A particle in a wavy disc with the harmonics 3 and 4

A hard wall follows (0.8ρ cos t, ρ sin t), with ρ = 1 + 0.05 cos 3t − 0.1 cos 4t. Bound the lowest eigenvalue λ of the continuum −∇² inside.

Bounds, including those on the sums u and v, are rounded outwards (lower ones down, upper ones up). Percentages come from the printed bounds.

The area is 0.805π, so Faber–Krahn gives λ ≥ 7.184. In polar coordinates, these two sums solve −∇²ψ = k²ψ exactly, for k = 2.71 and 2.86:

u = J₀(2.71r) + 0.04 J₁(2.71r) cos θ − 0.45 J₂(2.71r) cos 2θ + 0.3 J₃(2.71r) cos 3θ − 1.8 J₄(2.71r) cos 4θ
v = J₀(2.86r) + 0.1 J₁(2.86r) cos θ − 0.4 J₂(2.86r) cos 2θ + 0.19 J₃(2.86r) cos 3θ − 1.4 J₄(2.86r) cos 4θ

Along the part of the wall that symmetry doesn't repeat, with each term rounded to four decimals and left out if that gives zero:

t | r, θ | u on the wall | v on the wall
0° | 0.760, 0.0° | 0.1896 + 0.0229 − 0.1647 + 0.0416 − 0.0680 = 0.0214 | 0.1251 + 0.0560 − 0.1559 + 0.0300 − 0.0639 = −0.0087
15° | 0.803, 18.5° | 0.1237 + 0.0212 − 0.1402 + 0.0268 − 0.0227 = 0.0088 | 0.0574 + 0.0513 − 0.1320 + 0.0193 − 0.0213 = −0.0253
30° | 0.897, 35.8° | −0.0136 + 0.0167 − 0.0618 − 0.0183 + 0.0969 = 0.0199 | −0.0805 + 0.0389 − 0.0573 − 0.0130 + 0.0902 = −0.0217
45° | 0.964, 51.3° | −0.1027 + 0.0117 + 0.0455 − 0.0641 + 0.1388 = 0.0292 | −0.1672 + 0.0265 + 0.0417 − 0.0452 + 0.1285 = −0.0157
60° | 0.954, 65.2° | −0.0898 + 0.0080 + 0.1334 − 0.0672 + 0.0236 = 0.0080 | −0.1548 + 0.0181 + 0.1224 − 0.0475 + 0.0219 = −0.0399
75° | 0.904, 77.9° | −0.0225 + 0.0043 + 0.1800 − 0.0368 − 0.0823 = 0.0427 | −0.0893 + 0.0100 + 0.1668 − 0.0261 − 0.0765 = −0.0151
90° | 0.900, 90.0° | −0.0176 + 0.1967 − 0.1222 = 0.0569 | −0.0845 + 0.1823 − 0.1138 = −0.0160
105° | 0.973, 102.1° | −0.1145 − 0.0039 + 0.1902 + 0.0430 − 0.1053 = 0.0095 | −0.1784 − 0.0087 + 0.1739 + 0.0303 − 0.0974 = −0.0803
120° | 1.049, 114.8° | −0.2026 − 0.0066 + 0.1402 + 0.0811 + 0.0321 = 0.0442 | −0.2604 − 0.0142 + 0.1261 + 0.0566 + 0.0295 = −0.0624
135° | 1.028, 128.7° | −0.1793 − 0.0104 + 0.0471 + 0.0729 + 0.1708 = 0.1011 | −0.2392 − 0.0225 + 0.0426 + 0.0510 + 0.1571 = −0.0110
150° | 0.897, 144.2° | −0.0136 − 0.0167 − 0.0618 + 0.0183 + 0.0969 = 0.0231 | −0.0805 − 0.0389 − 0.0573 + 0.0130 + 0.0902 = −0.0735
165° | 0.745, 161.5° | 0.2124 − 0.0218 − 0.1283 − 0.0224 − 0.0174 = 0.0225 | 0.1486 − 0.0536 − 0.1217 − 0.0162 − 0.0164 = −0.0593
180° | 0.680, 180.0° | 0.3151 − 0.0233 − 0.1424 − 0.0315 − 0.0455 = 0.0724 | 0.2558 − 0.0580 − 0.1361 − 0.0229 − 0.0430 = −0.0042

A fine grid with a bound on the second derivative proves u ≥ 0.0029 and v ≤ −0.0041 on the whole wall. As v(0) = 1, a nodal domain of v lies inside, so λ ≤ 2.86² = 8.1796. If u were negative somewhere inside, that nodal domain would have the level 2.71², and so by Faber–Krahn an area of at least 0.7874π. For r ≤ 0.15, |Jₘ(x)| ≤ (x/2)ᵐ/m! gives u ≥ J₀(0.4065) − 0.018 > 0. The remaining area 0.7825π is too small. So u is positive, and by Barta λ ≥ 2.71² = 7.3441. Linear programs for the coefficients, which must leave a margin for the gaps in the grid, give:

highest order | lower | upper | gap/upper | time
0 | 5.1 | 12.6 | 60% | 0.2 s
1 | 5.5 | 11.2 | 51% | 0.4 s
2 | 6.14 | 9.21 | 33% | 0.4 s
4 | 7.41 | 8.09 | 8.4% | 0.5 s
7 | 7.46 | 8.02 | 7.0% | 0.7 s
11 | 7.65 | 7.83 | 2.3% | 0.7 s
17 | 7.712 | 7.767 | 0.71% | 1.0 s

The best lower bound, 7.712, beats Faber–Krahn by 7.3%.